Quantum Max Cut on a graph with 7 vertices and 10 edges

On 7 qubits, hᵢⱼ = (1 − SWAPᵢⱼ)/2 projects on a singlet. Bound the top eigenvalue λ of Σ hᵢⱼ over the 10 edges 1–2, 1–4, 2–3, 2–5, 3–4, 3–7, 4–5, 5–6, 5–7, 6–7.

Bounds are rounded outwards (lower ones down, upper ones up). Percentages come from the printed bounds, and the share of λ that the matching achieves is rounded down.

Any state's score bounds λ from below. A maximum cut, {1,3,5,6} | {2,4,7}, misses 5–6, and scores 9/2 as a product state. Singlets on the matching 1–4, 3–7, 5–6 leave 1/4 on the other edges, and score 3 + 7/4 = 4.75.

From above, a star of d edges has Σh ≤ (d+1)/2, so the positive parts of 2⟨h⟩ − 1 form a fractional matching. Its dual, yᵢ + yⱼ ≥ 1 with y = 1/2 on every vertex, gives λ ≤ (10 + 3.5)/2 = 6.75.

Squares of Hermitian operators are nonnegative, and expand by h² = h and {hᵢⱼ, hᵢₖ} = (hᵢⱼ + hᵢₖ − hⱼₖ)/2. Images are under (2 4).
  (5 − 3(h₁₂ + h₂₅) − h₂₃)² = 25 − 15(h₁₂ + h₂₅) − 6h₂₃ − 1.5(h₁₃ + h₃₅) − 4.5h₁₅, weight 20, 2 images
  (8 − 3(h₂₃ + h₃₄) − 6h₃₇)² = 64 − 25.5(h₂₃ + h₃₄) − 42h₃₇ − 4.5h₂₄ − 9(h₂₇ + h₄₇), weight 7
  (3 − 2(h₅₆ + h₅₇ + h₆₇))² = 9 − 6(h₅₆ + h₅₇ + h₆₇), weight 50
The weighted sum is ≥ 0, with constant 2×20×25 + 7×64 + 50×9 = 1898. Dropping non-edges, each coefficient of −h should reach 300:
  1–2, 1–4: 20×15 = 300
  2–3, 3–4: 20×6 + 7×25.5 = 298.5, short by 1.5 each
  2–5, 4–5: 20×15 = 300
  3–7: 7×42 = 294, short by 6
  5–6: 50×6 = 300
  5–7: 50×6 = 300
  6–7: 50×6 = 300
Since h ≤ 1, λ ≤ (1898 + 9)/300 < 6.3567.

Diagonalization certifies 6.00197 ≤ λ ≤ 6.00198. Measured from the lower end, the stars are 12% off and these squares 5.9%. At level k of a hierarchy, a semidefinite program finds the best sum of squares of degree-k polynomials in Paulis or swaps:
  Pauli level 1 (16 moments): λ ≤ 8.7474, 46% off
  swap level 1 (81 moments): λ ≤ 6.0695, 1.1% off
  Pauli level 2 (81 moments): λ ≤ 6.0231, 0.35% off
  swap level 2 (141 moments, 0.8 s): λ ≤ 6.00198, <0.001% off

Uncertified ⟨h⟩ at swap level 1 (in brackets, the top eigenstate), for one edge of each symmetry class: 0.73 (0.72) on 1–2, 0.59 (0.59) on 2–3, 0.65 (0.66) on 2–5, 0.74 (0.72) on 3–7, 0.36 (0.25) on 5–6, 0.56 (0.63) on 5–7, 0.48 (0.47) on 6–7. The relaxation puts 7.614 on the 21 pairs within {1…7}, where a total spin ≥ 1/2 allows (7 − 1)(7 + 3)/8 = 7.5. That constraint alone gives 6.0350, closing 51% of the gap.

Total spin 7/2 scores 0. For each lower total spin S, the top eigenvalue, and its bound from swap level 1 with ⟨hS²⟩ = S(S+1)⟨h⟩ imposed:
  S = 5/2, irrep [6,1], dimension 7 − 1 = 6: x/2 ≈ 2.977, where x⁴ − 13x³ + 57x² − 99x + 56 = 0; bound 2.977
  S = 3/2, irrep [5,2], dimension 21 − 7 = 14: 4.943; bound 4.970
  S = 1/2, irrep [4,3], dimension 35 − 21 = 14: 6.002; bound 6.026
Only S = 1/2 has a bound reaching λ.

By the printed squares alone, the matching achieves 4.75/6.3567 ≥ 74.7% of λ. With an integral matching the star formula would read (10 + 3)/2 = 6.5, and the squares prove that too.